A wire network of eight cells at flux 1/10 per square

· 1 · ·
2 3 4 5
2 6 7 8

Equal digits mark the unit squares of one cell, and thin wires follow the cells' outlines. With f = 1/10 flux quanta per square, bound the lowest eigenvalue λ of (−i d/ds − a)², where a is the vector potential along a wire and junctions are Kirchhoff. In a superconductor, λ sets the Little–Parks shift of Tc.

Bounds are rounded outwards (lower ones down, upper ones up). Percentages come from the printed bounds.

From the picture's lower left corner, the junctions are at A(1, 2), B(2, 2), C(3, 2), D(1, 1), E(2, 1), F(3, 1), G(4, 1), H(1, 0), I(2, 0), J(3, 0). A ring of length P whose flux is δ from an integer costs at least (2πδ/P)². Share out each wire's kinetic energy among rings:

cells enclosed | wires | P | flux | level | share | share×level ≥
5 | CF CG FG | 4 | 1/10 | π²/400 | 1/6 | 0.0041
8 | FG FJ GJ | 4 | 1/10 | π²/400 | 1/6 | 0.0041
1, 3 | AB′ AD BE DE | 6 | 1/5 | π²/225 | 1/6 | 0.0073
5, 8 | CF CG FJ GJ | 6 | 1/5 | π²/225 | 1/3 | 0.0146
1, 2, 3 | AB′ AH BE DE DH | 10 | 2/5 | 4π²/625 | 1/2 | 0.0315
2, 3, 4, 6 | AB AH BC CF EF EI HI | 10 | 1/2 | π²/100 | 1/3 | 0.0328
2, 3, 6, 7 | AB AH BE EF FJ HI IJ | 10 | 1/2 | π²/100 | 1/6 | 0.0164
1, 3, 4, 5, 7 | AB′ AD BC CG DE EI FG FJ IJ | 12 | 1/2 | π²/144 | 1/6 | 0.0114
1, 3, 6, 7, 8 | AB′ AD BE DH EF FG GJ HI IJ | 12 | 1/2 | π²/144 | 1/6 | 0.0114
3, 4, 5, 6, 7 | AB AD BC CG DH FG FJ HI IJ | 10 | 1/2 | π²/100 | 1/6 | 0.0164
3, 4, 5, 7, 8 | AB AD BC CG DE EI GJ IJ | 10 | 1/2 | π²/100 | 1/6 | 0.0164
3, 4, 6, 7, 8 | AB AD BC CF DH FG GJ HI IJ | 10 | 1/2 | π²/100 | 1/6 | 0.0164

No wire's shares may exceed 1 in all, and each wire collects share×level from every ring through it. The phase θ is for later.

wire | cells beside it | ℓ | θ = 2πf∫x dy | share used | cost per probability
AB | 1, 3 | 1 | 0 | 1 | 0.0328 + 0.0164 + 0.0164 + 0.0164 + 0.0164 = 0.0984
AB′ | 1 | 3 | −π/5 | 1 | 0.0073 + 0.0315 + 0.0114 + 0.0114 = 0.0616
AD | 2, 3 | 1 | −π/5 | 1 | 0.0073 + 0.0114 + 0.0114 + 0.0164 + 0.0164 + 0.0164 = 0.0793
AH | 2 | 4 | 0 | 1 | 0.0315 + 0.0328 + 0.0164 = 0.0807
BC | 4 | 1 | 0 | 1 | 0.0328 + 0.0114 + 0.0164 + 0.0164 + 0.0164 = 0.0934
BE | 3, 4 | 1 | −2π/5 | 1 | 0.0073 + 0.0315 + 0.0164 + 0.0114 = 0.0666
CF | 4, 5 | 1 | −3π/5 | 1 | 0.0041 + 0.0146 + 0.0328 + 0.0164 = 0.0679
CG | 5 | 2 | −4π/5 | 1 | 0.0041 + 0.0146 + 0.0114 + 0.0164 + 0.0164 = 0.0629
DE | 3, 6 | 1 | 0 | 1 | 0.0073 + 0.0315 + 0.0114 + 0.0164 = 0.0666
DH | 2, 6 | 1 | −π/5 | 1 | 0.0315 + 0.0114 + 0.0164 + 0.0164 = 0.0757
EF | 4, 7 | 1 | 0 | 2/3 | 0.0328 + 0.0164 + 0.0114 = 0.0606
EI | 6, 7 | 1 | −2π/5 | 2/3 | 0.0328 + 0.0114 + 0.0164 = 0.0606
FG | 5, 8 | 1 | 0 | 1 | 0.0041 + 0.0041 + 0.0114 + 0.0114 + 0.0164 + 0.0164 = 0.0638
FJ | 7, 8 | 1 | −3π/5 | 1 | 0.0041 + 0.0146 + 0.0164 + 0.0114 + 0.0164 = 0.0629
GJ | 8 | 2 | −4π/5 | 1 | 0.0041 + 0.0146 + 0.0114 + 0.0164 + 0.0164 = 0.0629
HI | 6 | 1 | 0 | 1 | 0.0328 + 0.0164 + 0.0114 + 0.0164 + 0.0164 = 0.0934
IJ | 7 | 1 | 0 | 1 | 0.0164 + 0.0114 + 0.0114 + 0.0164 + 0.0164 + 0.0164 = 0.0884

The cheapest wire bounds the whole, so λ ≥ 0.0606, set by EF and EI. From above, London's trial state has constant modulus. If its phase winds (0, 0, 0, 0, 0, 0, 0, 0) times around the cells, its loop currents 2πj obey Kirchhoff's equations, with lengths as resistances and winding − flux as the source:

4j₁ − j₃ = −1/10
6j₂ − j₃ − j₆ = −1/5
−j₁ − j₂ + 4j₃ − j₄ − j₆ = −1/10
−j₃ + 4j₄ − j₅ − j₇ = −1/10
−j₄ + 4j₅ − j₈ = −1/10
−j₂ − j₃ + 4j₆ − j₇ = −1/10
−j₄ − j₆ + 4j₇ − j₈ = −1/10
−j₅ − j₇ + 4j₈ = −1/10

Thus j ≈ (−0.0489, −0.0636, −0.0958, −0.0851, −0.0615, −0.0856, −0.0829, −0.0611), and Σj×(right side) ≈ 0.06481. Times 4π², over the total length 24, this gives λ ≤ 0.1067. The windings (0, 1, 0, 0, 0, 0, 0, 0) give the next-lowest value, 0.2140.

Solving on each wire gives an exact count. The levels below k² number Σ⌊kℓ/π⌋ plus the negative pivots of the Hermitian matrix with diagonal Σ cot kℓ and off-diagonals −Σexp(iθ)/sin kℓ.

Here every kℓ is below π, so only the pivots count.

k | pivots, A to J | count
0.32 | 7.03, 7.21, 5.98, 6.99, 8.08, 8.45, 3.24, 3.66, 3.66, 0.0047 | 0
0.3201 | 7.03, 7.21, 5.97, 6.99, 8.08, 8.44, 3.24, 3.66, 3.66, −0.00018 | 1

The count gives 0.102400 ≤ λ ≤ 0.102465. The rings reach 59% of that upper bound, and London's exceeds it by 4.1%.

The three methods at this and other fields:

flux f | rings' bound, best shares | λ | London's bound | windings
1/12 | 0.0457 | 0.0721 to 0.0722 | 0.0741 | (0, 0, 0, 0, 0, 0, 0, 0)
1/10 | 0.0642 | 0.102400 to 0.102465 | 0.107 | (0, 0, 0, 0, 0, 0, 0, 0)
1/6 | 0.111 | 0.209 to 0.210 | 0.265 | (0, 1, 0, 0, 0, 0, 0, 0)
1/4 | 0.169 | 0.273 to 0.274 | 0.400 | (0, 1, 0, 1, 0, 0, 0, 0)
1/3 | 0.105 | 0.278 to 0.279 | 0.510 | (0, 1, 0, 1, 0, 0, 0, 0)
5/12 | 0.0859 | 0.252 to 0.253 | 0.489 | (0, 1, 1, 0, 1, 0, 1, 0)
1/2 | 0.153 | 0.237 to 0.238 | 0.470 | (0, 1, 1, 0, 1, 0, 1, 0)